H₄³⁺ as a square, lowest π state: a lower bound from the local energy of a combination of Slater functions

An electron moves around these fixed nuclei, with positions (x, y, z) in bohr:
  1: charge 1 at (0.9, 0.9, 0)
  2: charge 1 at (−0.9, 0.9, 0)
  3: charge 1 at (−0.9, −0.9, 0)
  4: charge 1 at (0.9, −0.9, 0)
E is the lowest level that is odd in z. In atomic units, without the constant repulsion between the nuclei, H = −∇²/2 + V, where V is the sum over the nuclei of −(charge)/(distance from the nucleus). The lowest such state is χ = z times a positive function, as it has no nodes beyond those that its symmetry forces. Since ∇²χ = 0, ∇²(χf) = χΔf, where Δf = ∇²f + 2∇χ·∇f/χ.
A variational calculation with many Gaussians gives E ≈ −1.2448 (computed). The task is to prove a lower bound without a basis set.

Terms that are alike share a coefficient, and are written as sums:
  Σ is over all the nuclei
  Σ_K is over the pairs (1, 2), (1, 4), (2, 3) and (3, 4), 1.8 apart
  Σ_L is over the pairs (1, 3) and (2, 4), 2.5 apart
  Σ_T is over the triples (1, 2, 3), (1, 4, 3), (2, 1, 4) and (2, 3, 4)
Inside a sum, a, b and d are the electron's distances from the first, second and third nucleus. So |∇a| = 1 and Δa = 4/a, and c = ∇a·∇b is the cosine of the angle between the directions to the two nuclei. Also r² = x² + y² + z².

For a positive function P, which may have cusps but no kink across a surface, the local energy of φ = χP is
  W = Hφ/φ = V − ΔP/(2P).
For any state ψ of this symmetry, integration by parts gives ⟨ψ|H − W|ψ⟩ = ∫|∇ψ − ψ∇φ/φ|²/2 ≥ 0, so E ≥ inf W (Barta's inequality). If P is a linear combination of fixed functions, W ≥ a given bound is one linear constraint on the coefficients for each point, so the best bound comes from linear programs, and needs no integrals. Only a few constraints are active. Adding a multiple of f to P changes W at the rate ((V − W)f − Δf/2)/P. The sum of these rates, weighted by the active constraints' Lagrange multipliers, is the rate at which the best bound starts to change, so it gives the coefficient's sign. The exception is an f that outgrows P far away, as a negative coefficient would then make P negative. Limits are for ε → 0⁺. Where W diverges, the constraint is that its leading coefficient is not negative, and the rates are those of that coefficient. The rates use the printed coefficients. Multipliers and optimized values are only computed. The multipliers add up to 1, apart from those where W diverges, and negligible ones are left out. “Proved” means that P > 0 and W ≥ the bound were verified for all configurations by interval arithmetic on boxes, with 1/r as a coordinate far away, and with each pole bounded through its coefficient. Proved bounds are rounded down, and the gaps and their percentages come from the bounds and E as printed.

Far away, W tends to −k²/2 if P falls off as exp(−kr), so the bound can only approach E if k ≤ √(−2E) ≈ 1.58. Start with equal orbitals on all the nuclei, P = Σ(exp(−1.4a)). At a nucleus, W has a pole with coefficient 2.8/P minus the charge. For one nucleus of each kind:
  nucleus 1: P ≈ 1.189, coefficient 1.355
No pole is negative, and E ≥ −1.93 is proved, which leaves a gap of 0.69 to the computed E. W is lowest at (0, 0, 0), 1.3 from nuclei 1, 2, 3 and 4, which is constraint (1).

Each new term comes from a scan of simple ones, with exponents and constants sized from the variational calculation. Every candidate in turn is added, with all the coefficients roughly optimized, and is set aside if that fails or makes them very large. One of the rest is picked by how close its bound comes to the computed E, with a penalty for a long formula. The other candidates shown are sampled afterwards, favouring those that gain, but leaving out any that beat it or nearly tie. Pairs of the candidates shown are tried too, though some may be skipped. A pair is kept only if it looks clearly better than those tried that include the term picked and have no tiny coefficient. The search also tries dropping a term that it added earlier. These tries are reported only when they are adopted.

Round 1. About 50 candidates are tried for a term βf, including these:
  f = Σ_L((a² − b²) exp(−2a) + (b² − a²) exp(−2b)), Δf = Σ_L((−16a + 8b²/a + 4a² − 4b² + 8bc) exp(−2a) + (8a²/b − 16b − 4a² + 8ac + 4b²) exp(−2b)).
  f = Σ_L((a + b)² exp(−0.7a − 0.7b)), Δf = Σ_L((8(a + b)/a − 2.8(a + b)²/a + 8(a + b)/b − 2.8(a + b)²/b + 4(1 + c) − 5.6(1 + c)(a + b) + 0.98(1 + c)(a + b)²) exp(−0.7a − 0.7b)). It outgrows P far away, so β ≥ 0.
  f = r² exp(−1.4√(3 + r²)), Δf = (10 + 1.96r⁴/(3 + r²) + 1.4r⁴/((3 + r²)√(3 + r²)) − 12.6r²/√(3 + r²)) exp(−1.4√(3 + r²)). It outgrows P far away, so β ≥ 0.
  f = Σ_K(ab exp(−2a − 2b)), Δf = Σ_K((4a/b + 4b/a − 12a − 12b + 2c + 8ab − 4ac − 4bc + 8abc) exp(−2a − 2b)).
  f = Σ_T(exp(−0.47a − 0.47b − 0.47d)).
  f = Σ_L((a − b)² exp(−0.7a − 0.7b)), Δf = Σ_L((8(a − b)/a − 2.8(a − b)²/a − 8(a − b)/b − 2.8(a − b)²/b + 4(1 − c) + 0.98(1 + c)(a − b)²) exp(−0.7a − 0.7b)).
  f = Σ(a² exp(−1.4a)), Δf = Σ((10 − 11.2a + 1.96a²) exp(−1.4a)). It outgrows P far away, so β ≥ 0.
With all the coefficients optimized again:
  f | rate at (1) | best β | bound
  Σ_L((a² − b²) exp(−2a) + (b² − a²) exp(−2b)) | 4.7 | 0.073 | −1.577
  Σ_L((a + b)² exp(−0.7a − 0.7b)) | −4.8 | no gain (meaning under about 1% of what is left to gain)
  r² exp(−1.4√(3 + r²)) | −0.66 | no gain
  Σ_K(ab exp(−2a − 2b)) | 0.10 | 4.5 | −1.669
  Σ_T(exp(−0.47a − 0.47b − 0.47d)) | 0.87 | 7.5 | −1.272
  Σ_L((a − b)² exp(−0.7a − 0.7b)) | −2.0 | −0.32 | −1.387
  Σ(a² exp(−1.4a)) | −1.4 | no gain
Keep Σ_T(exp(−0.47a − 0.47b − 0.47d)), so that P = Σ(exp(−1.4a)) + β Σ_T(exp(−0.47a − 0.47b − 0.47d)).
With β = 8, E ≥ −1.273 is proved, which leaves a gap of 0.028.
At the optimum, the active constraint is:
  (1) (1.7, 0, 1.1), 1.6 from nuclei 1 and 4: multiplier 1

Round 2. About 50 candidates are tried for a term γf, including these:
  f = Σ_L(exp(−a − b)), Δf = Σ_L((−4/a − 4/b + 2 + 2c) exp(−a − b)).
  f = Σ(a exp(−4a)), Δf = Σ((4/a − 24 + 16a) exp(−4a)).
  f = Σ_K((a − b)² exp(−0.7a − 0.7b)), Δf = Σ_K((8(a − b)/a − 2.8(a − b)²/a − 8(a − b)/b − 2.8(a − b)²/b + 4(1 − c) + 0.98(1 + c)(a − b)²) exp(−0.7a − 0.7b)).
  f = Σ_K(exp(−2a − 2b)), Δf = Σ_K((−8/a − 8/b + 8 + 8c) exp(−2a − 2b)).
  f = Σ(a exp(−1.4a)), Δf = Σ((4/a − 8.4 + 1.96a) exp(−1.4a)). It outgrows P far away, so γ ≥ 0.
  f = Σ(exp(−2a)), Δf = Σ((4 − 8/a) exp(−2a)).
  f = Σ_L(exp(−0.7a − 0.7b)/(a + b)), Δf = Σ_L((−2.8/(a(a + b)) − 2.8/(b(a + b)) + 0.98(1 + c)/(a + b) − 4/(a(a + b)²) − 4/(b(a + b)²) + 2.8(1 + c)/(a + b)² + 4(1 + c)/(a + b)³) exp(−0.7a − 0.7b)).
With all the coefficients optimized again:
  f | rate at (1) | best γ | bound
  Σ_L(exp(−a − b)) | −0.0031 | −3.9 | −1.2639
  Σ(a exp(−4a)) | −0.0064 | −1.1 | −1.2655
  Σ_K((a − b)² exp(−0.7a − 0.7b)) | −0.042 | −0.066 | −1.2689
  Σ_K(exp(−2a − 2b)) | −0.0018 | −1.8 | −1.2688
  Σ(a exp(−1.4a)) | 0.021 | 0.13 | −1.2710
  Σ(exp(−2a)) | −0.013 | −0.37 | −1.2664
  Σ_L(exp(−0.7a − 0.7b)/(a + b)) | −0.0026 | −4.8 | −1.2616
Keep Σ_L(exp(−0.7a − 0.7b)/(a + b)), so that P = Σ(exp(−1.4a)) + β Σ_T(exp(−0.47a − 0.47b − 0.47d)) + γ Σ_L(exp(−0.7a − 0.7b)/(a + b)).
With γ = −5 and β = 9.9, E ≥ −1.2619 is proved, which leaves a gap of 0.017.
At the optimum, the active constraints are:
  (1) (0, 2.1, 0), 1.5 from nuclei 1 and 2: multiplier 0.77
  (2) (0, 0, 1.4), 1.9 from nuclei 1, 2, 3 and 4: multiplier 0.16
  (3) (0, 0, 0), 1.3 from nuclei 1, 2, 3 and 4: multiplier 0.07

Round 3. So far k = 1.4. Try other values in P = Σ(exp(−ka)) + β Σ_T(exp(−ka/3 − kb/3 − kd/3)) + γ Σ_L(exp(−0.5ka − 0.5kb)/(a + b)), with k/3 rounded up to two digits, optimizing the coefficients for each:
  k = 1.1: set aside (meaning that the optimization failed, or made a coefficient far larger)
  k = 1.2: −1.3503
  k = 1.3: set aside
  k = 1.4: −1.2616
  k = 1.5: −1.2814
So k stays at 1.4.

Round 4. About 45 candidates are tried for a term δf, including these:
  f = exp(−1.4√(10 + r²)), Δf = (1.96r²/(10 + r²) + 1.4r²/((10 + r²)√(10 + r²)) − 7/√(10 + r²)) exp(−1.4√(10 + r²)).
  f = Σ_L((a + b) exp(−0.7a − 0.7b)), Δf = Σ_L((4/a − 2.8(a + b)/a + 4/b − 2.8(a + b)/b − 2.8(1 + c) + 0.98(1 + c)(a + b)) exp(−0.7a − 0.7b)). It outgrows P far away, so δ ≥ 0.
  f = Σ(a exp(−2a)), Δf = Σ((4/a − 12 + 4a) exp(−2a)).
  f = Σ(exp(−2a)).
  f = z² exp(−1.4√(3 + r²))/(3 + r²), Δf = (6/(3 + r²) − 12.6z²/((3 + r²)√(3 + r²)) − 18z²/(3 + r²)² + 1.96r²z²/(3 + r²)² + 7r²z²/((3 + r²)²√(3 + r²)) + 8r²z²/(3 + r²)³) exp(−1.4√(3 + r²)).
With all the coefficients optimized again:
  f | rates at (1), (2), (3) | weighted sum | best δ | bound
  exp(−1.4√(10 + r²)) | −0.00039, −0.000098, −0.0014 | −0.00041 | −3.9 | −1.2601
  Σ_L((a + b) exp(−0.7a − 0.7b)) | −0.011, −0.012, −0.12 | −0.019 | no gain
  Σ(a exp(−2a)) | 0.027, −0.015, −0.024 | 0.017 | 0.18 | −1.2590
  Σ(exp(−2a)) | −0.0054, −0.024, −0.035 | −0.010 | −0.23 | −1.2599
  z² exp(−1.4√(3 + r²))/(3 + r²) | −0.0049, 0.0057, −0.013 | −0.0038 | −0.65 | −1.2598
Keep Σ(a exp(−2a)), so that P = Σ(exp(−1.4a)) + β Σ_T(exp(−0.47a − 0.47b − 0.47d)) + γ Σ_L(exp(−0.7a − 0.7b)/(a + b)) + δ Σ(a exp(−2a)).
With δ = 0.18, γ = −5.6 and β = 11.1, E ≥ −1.2591 is proved, which leaves a gap of 0.014.
At the optimum, the active constraints are:
  (1) (0, 2.1, 0), 1.5 from nuclei 1 and 2: multiplier 0.61
  (2) (0, 0, 1.4), 1.9 from nuclei 1, 2, 3 and 4: multiplier 0.35
  (3) (0, 0, 0), 1.3 from nuclei 1, 2, 3 and 4: multiplier 0.04
  (4) (0.9 + ε, 0.9, 0), on nucleus 1: the coefficient of 1/ε in W, multiplier 0.025

Round 5. About 45 candidates are tried for a term ηf, including these:
  f = z² exp(−1.4√(3 + r²))/(3 + r²).
  f = Σ(a² exp(−4a)), Δf = Σ((10 − 32a + 16a²) exp(−4a)).
  f = Σ_L((a − b)² exp(−0.7a − 0.7b)).
  f = z² exp(−1.4√(10 + r²))/(10 + r²), Δf = (6/(10 + r²) − 12.6z²/((10 + r²)√(10 + r²)) − 18z²/(10 + r²)² + 1.96r²z²/(10 + r²)² + 7r²z²/((10 + r²)²√(10 + r²)) + 8r²z²/(10 + r²)³) exp(−1.4√(10 + r²)).
  f = Σ_K((a + b) exp(−0.7a − 0.7b)), Δf = Σ_K((4/a − 2.8(a + b)/a + 4/b − 2.8(a + b)/b − 2.8(1 + c) + 0.98(1 + c)(a + b)) exp(−0.7a − 0.7b)). It outgrows P far away, so η ≥ 0.
  f = z² exp(−2√(10 + r²)), Δf = (6 + 4r²z²/(10 + r²) + 2r²z²/((10 + r²)√(10 + r²)) − 18z²/√(10 + r²)) exp(−2√(10 + r²)).
One more from the sample is left out, because its weighted sum of rates is unreliable.
With all the coefficients optimized again:
  f | rates at (1), (2), (3), (4) | weighted sum | best η | bound
  z² exp(−1.4√(3 + r²))/(3 + r²) | −0.0044, 0.0051, −0.012, 0 | −0.0014 | −0.31 | −1.2586
  Σ(a² exp(−4a)) | −0.0016, −0.0042, −0.0022, −0.00081 | −0.0026 | −0.30 | −1.2586
  Σ_L((a − b)² exp(−0.7a − 0.7b)) | 0.0445, −0.0804, −0.182, 0.344 | 0.00033 | no gain
  z² exp(−1.4√(10 + r²))/(10 + r²) | −0.00051, −0.000078, −0.00049, 0 | −0.00036 | −3.9 | −1.2579
  Σ_K((a + b) exp(−0.7a − 0.7b)) | 0.0010, −0.040, −0.20, −0.18 | −0.026 | no gain
  z² exp(−2√(10 + r²)) | −0.00075, −0.000097, −0.00073, 0 | −0.00052 | −9.3 | −1.2567
Keep z² exp(−2√(10 + r²)), so that P = Σ(exp(−1.4a)) + β Σ_T(exp(−0.47a − 0.47b − 0.47d)) + γ Σ_L(exp(−0.7a − 0.7b)/(a + b)) + δ Σ(a exp(−2a)) + ηz² exp(−2√(10 + r²)).
With η = −9, δ = 0.1, γ = −6.6 and β = 12.2, E ≥ −1.2569 is proved, which leaves a gap of 0.012.

In all, P = Σ(exp(−1.4a)) + 12.2 Σ_T(exp(−0.47a − 0.47b − 0.47d)) − 6.6 Σ_L(exp(−0.7a − 0.7b)/(a + b)) + 0.1 Σ(a exp(−2a)) − 9z² exp(−2√(10 + r²))
gives E ≥ −1.2569. The gap is 0.97% of the binding energy, −E.